Ranking 4 shapes of H₇⁶⁺

Shape I: Sites 1–7 are fixed in the xy plane at (0,0), (0,2), (1,0), (1,1), (1,2), (2,1) and (3,1), in units of 1.8.
Shape II: Sites 1–7 are fixed in the xy plane at (0,1), (1,0), (1,1), (1,2), (2,2), (2,3) and (3,2), in units of 1.8.
Shape III: Sites 1–7 are fixed in the xy plane at (0,0), (0,1), (1,1), (1,2), (2,2), (2,3) and (3,3), in units of 1.8.
Shape IV: Sites 1–7 are fixed in the xy plane at (0,0), (1,0), (1,1), (1,2), (2,0), (2,1) and (3,1), in units of 1.8.
Each site holds a proton. An electron in ℝ³ has H = −½Δ − Σ Zᵢ/rᵢ in atomic units, Zᵢ being the 7 charges and rᵢ its distances to them. How do I, II, III and IV rank by the ground energy E, and by E + U with the nuclear repulsion U?

Bounds are rounded outwards (lower ones down, upper ones up). Differences and the percentage come from the printed bounds.

First, each one's point group, its repulsion, and the upper bound from an atomic orbital exp(−Zᵢrᵢ) on the best site:
I (C₂v): U = 6/1.8 + 4/√6.48 + 3/3.6 + 6/√16.2 + 2/√32.4 is in [7.5800, 7.5801]. Site 4 feels the potential 3/1.8 + 2/2.55 + 1/3.6 ≈ 2.73, and gives E ≤ −3.08.
II (C₂v): U = 6/1.8 + 5/√6.48 + 2/3.6 + 4/√16.2 + 2/√25.92 + 2/√32.4 is in [7.5910, 7.5911]. Site 3 feels the potential 3/1.8 + 1/2.55 + 2/4.02 ≈ 2.56, and gives E ≤ −2.91.
III (C₂v): U = 6/1.8 + 5/√6.48 + 4/√16.2 + 3/√25.92 + 2/√42.12 + 1/√58.32 is in [7.3196, 7.3197]. Site 4 feels the potential 2/1.8 + 2/2.55 + 2/4.02 ≈ 2.39, and gives E ≤ −2.79.
IV (Cs): U = 7/1.8 + 5/√6.48 + 3/3.6 + 5/√16.2 + 1/√32.4 is in [8.1043, 8.1044]. Site 3 feels the potential 3/1.8 + 2/2.55 + 1/3.6 ≈ 2.73, and gives E ≤ −3.08.

By Lieb's monotonicity theorem, E can't fall if none of the 21 distances shrinks. No matching of equal nuclei does that for any two of I, II, III and IV.

Write E = −k²/2. Relative to −½Δ + k²/2, each k/rᵢ has the eigenvalue 1/n on the nth shell of Sturmians (hydrogen orbitals with exponent k) about its site. Raising these to 1/(N+1) past shell N can only strengthen the attraction, and dropping them only weaken it, so finite matrices enclose E (Birman–Schwinger). The table has these enclosures, and how many of the 6 pairs they order.
N | I | II | III | IV | by E | by E+U | time
2 | [−4.66, −1.83] | [−4.66, −1.82] | [−4.66, −1.77] | [−4.69, −1.99] | 0 | 0 | 0.2 s
4 | [−3.38, −2.79] | [−3.37, −2.71] | [−3.30, −2.54] | [−3.53, −3.01] | 0 | 0 | 0.2 s
6 | [−3.27, −3.16] | [−3.23, −3.08] | [−3.12, −2.90] | [−3.438, −3.351] | 4 | 3 | 0.3 s
9 | [−3.250, −3.230] | [−3.196, −3.172] | [−3.078, −3.043] | [−3.422, −3.404] | 6 | 6 | 1.5 s

With the best bounds above, the differences in E are I − IV in [0.154, 0.192], II − I in [0.034, 0.078] and III − II in [0.094, 0.153]. So IV < I < II < III. The widest enclosure is 11% of the least difference between IV and III, 0.326. Despite a smaller U, I binds the electron better than II. The differences in E + U are I − III in [0.053, 0.109], II − I in [0.044, 0.090] and IV − II in [0.263, 0.306]. So III < I < II < IV.